Two bosons on a ring with a lattice of three wells

Two bosons (ħ = m = 1) move in the continuum on a ring of circumference 6, with −3 ≤ x ≤ 3, in the potential v(x) = −2 cos(πx). They have the softened dipolar repulsion w(r) = 1/(r² + 1)^(3/2) along the chord r = (6/π)|sin(πΔx/6)|. E is the lowest level without flux. What does a flux Φ of half a quantum do?

Bounds, including those on w and one-particle levels, are rounded outwards (lower ones down, upper ones up). Tabulated gaps come from the printed numbers.

The lowest one-particle levels are:
Φ | orbital | free wavenumber | energy to first order in v | certified at least
0 | 1 | 0 | 0 + 0 | −0.380
0 | 2, 3 | ±(1/3)π | 0.548 + 0 ± 0 | −0.031, −0.031
½ | 1, 2 | ±(1/6)π | 0.137 + 0 ± 0 | −0.281, −0.281
Dropping w gives E ≥ −2 × 0.380 = −0.760, and w ≥ w(6/π) ≥ 0.099 raises that to −0.661.

A preliminary trial state gives E ≤ −0.48. Bazley's inequality w ≥ P[P(w + c)⁻¹P]⁻¹P − c holds for any projection P and shift c > 0. If P keeps the orbital products with energy under the cutoff −0.48 + c, all others stay at or above −0.48, and a finite matrix gives the bound. For the orbitals (1,1) alone, ⟨w⟩ ≈ 0.360 would become 1/3.822 − 0.05 ≈ 0.212 at c = 0.05. The cutoff −0.43 keeps one state and gives −0.549.

Rayleigh–Ritz gives upper bounds, and gaps are relative to w's effect, 0.276.
c | cutoff | states | lower | upper | gap | time
0.05 | −0.43 | 1 | −0.55 | −0.39 | 58% | 40 ms
0.3 | −0.18 | 3 | −0.51 | −0.39 | 43% | 40 ms
3 | 2.52 | 8 | −0.4845 | −0.4827 | 0.65% | 40 ms
10 | 9.52 | 31 | −0.483900 | −0.483854 | 0.017% | 50 ms
30 | 29.52 | 94 | −0.4838908 | −0.4838901 | 0.00025% | 60 ms
So −0.4838908 ≤ E ≤ −0.4838901. Even without w, the enclosures of the orbital energies would leave a gap of 4.5×10⁻⁷.

The same method encloses the other state.
state | bound without w | main orbitals and weight | lower | upper | minus E
lowest level at Φ = ½ | −0.562 | degenerate | −0.3053249 | −0.3053243 | [0.1785652, 0.1785665]
The flux raises the ground state by between 0.1785652 and 0.1785665.

Other repulsions give:
w | ground state at Φ = 0 | at Φ = ½ | shift
0.1/(r² + 1)^(3/2) | [−0.72489, −0.72488] | [−0.52715, −0.52714] | [0.19773, 0.19775]
0.25/(r² + 1)^(3/2) | [−0.67652, −0.67651] | [−0.48097, −0.48096] | [0.19554, 0.19556]
0.5/(r² + 1)^(3/2) | [−0.60465, −0.60464] | [−0.41481, −0.41480] | [0.18983, 0.18985]
1.5/(r² + 1)^(3/2) | [−0.38141, −0.38140] | [−0.21043, −0.21042] | [0.17097, 0.17099]